A random-field ferromagnet on the kagome lattice, repeating every 18 sites

The infinite kagome lattice consists of the integer points (x, y) with x and y not both even, with metric R² = x² + xy + y². Spins σ = ±1 have H = −Σ J σσ′ − Σ η σ, with bonds on the pairs at R² = 1. The couplings have periods (6,0) and (0,4). A cell's sites are a (1,0), b (3,0), c (5,0), d (0,1), e (1,1), f (2,1), g (3,1), h (4,1), i (5,1), j (1,2), k (3,2), l (5,2), m (0,3), n (1,3), o (2,3), p (3,3), q (4,3), r (5,3). Two letters name a bond, which may cross into the next cell. Unless listed, J = 1 and η = 0.

Sample 1: η = −1 on p; η = 1 on a, g; η = −2 on d, k, n; η = 2 on j; η = 3 on i, q, r; η = −4 on m.
Sample 2: η = −1 on i; η = 1 on q; η = −2 on k; η = 2 on h; η = −3 on a, b, d, f; η = 3 on m; η = 4 on o.
Sample 3: η = −2 on q; η = 2 on f, p, r; η = −3 on d, i; η = 3 on e; η = −4 on h; η = 4 on j, k.
Sample 4: η = −1 on h; η = 1 on r; η = 2 on e, o; η = −3 on g; η = 3 on f, l; η = −4 on i, k.

Bound each sample's ground-state energy per cell, E₀, over all configurations of the infinite lattice.

Per cell, E = −S + 2W, where S is the sum of the strengths |J| and |η|, and W is that sum over the broken (positive) terms. A path of bonds between opposite fields, written [a…b], must break a bond or an end's field. If such paths are weighted so that those through each term add to at most its strength, their total weight is at most W. Those tried here repeat no letter and have at most 6 terms.

Sample 1 has S = 60. Its shortest candidates have 3 terms ([ad], [an], [di], [gk], [jm], [jn], [mr], [pq]), and the best weights give W ≥ 7. Breaking di, gk, jm, jn, mr, pq, a in every cell (a single letter is a field) would pay for these, but gives [dej] no break. Allowing up to 4, 5 terms (30, 84 candidates) gives 10, 11.
The certificate puts weight 1 on [an], [di], [gk], [jm], [mr], [dlr], [ihk], [jnm], [mcr], [pbq], [nopq]. So E₀ ≥ −60 + 2·11 = −38.
Setting σ = +1 on the whole cell breaks d, k, m, n, p, so W = 11 and E₀ = −38. The shortest paths proved 64% of W. A ground state can break terms with spare strength only at zero density, and here these are ad, ae, ao, bf, bg, ch, ci, de, ef, ej, fg, fj, gh, il, ko, kp, lq, qr, i, q.

Sample 2 has S = 61. Its shortest candidates have 3 terms ([ao], [bq], [hi], [hk], [ko]), and the best weights give W ≥ 5. Breaking ao, bq, hi, hk, ko in every cell would pay for these, but gives [anm] no break. Allowing up to 4, 5 terms (22, 70 candidates) gives 9, 10.
The certificate puts weight 1 on [ao], [bq], [hk], [ko], [ano], [bgh], [bpo], [fjm], [icm], [dlrm]. So E₀ ≥ −61 + 2·10 = −41.
Setting σ = −1 on the whole cell breaks h, m, o, q, so W = 10 and E₀ = −41. The shortest paths proved 50% of W. Strength is spare on ad, ae, bf, ch, cr, de, di, ef, ej, fg, gk, hi, il, jn, kp, lq, mn, pq, qr, a, d, f.

Sample 3 has S = 65. Its shortest candidates have 3 terms ([de], [hk], [pq], [qr]), and the best weights give W ≥ 4. Breaking de, hk, pq, qr in every cell would pay for these, but gives [dae] no break. Allowing up to 4, 5, 6 terms (20, 67, 195 candidates) gives 8, 9, 10.
The certificate puts weight 1 on [de], [hk], [qr], [dae], [hgk], [ilr], [pbq], [dlqp], [hcrmj], [icmnj]. So E₀ ≥ −65 + 2·10 = −45.
Setting σ = −1 only on c, d, h, i, l, m, q, r breaks ad, bq, de, gh, hk, jm, mn, pq, r, so W = 10 and E₀ = −45. The shortest paths proved 40% of W. Strength is spare on an, ao, bf, bg, di, ef, ej, fg, fj, hi, ko, kp, no, op, e, f, h, i, j, k.

Sample 4 has S = 59. Its shortest candidates have 3 terms ([fg], [il], [ko]), and the best weights give W ≥ 3. Breaking fg, il, ko in every cell would pay for these, but gives [edi] no break. Allowing up to 4, 5 terms (16, 57 candidates) gives 7, 8.
The certificate puts weight 1 on [fg], [il], [ko], [edi], [fbg], [kpo], [hcrl], [icmr]. So E₀ ≥ −59 + 2·8 = −43.
Setting σ = −1 only on g, h, i, k breaks bg, ch, ci, di, fg, il, ko, kp, so W = 8 and E₀ = −43. The shortest paths proved 38% of W.

All this took 0.2 s, with the cell's paths already listed.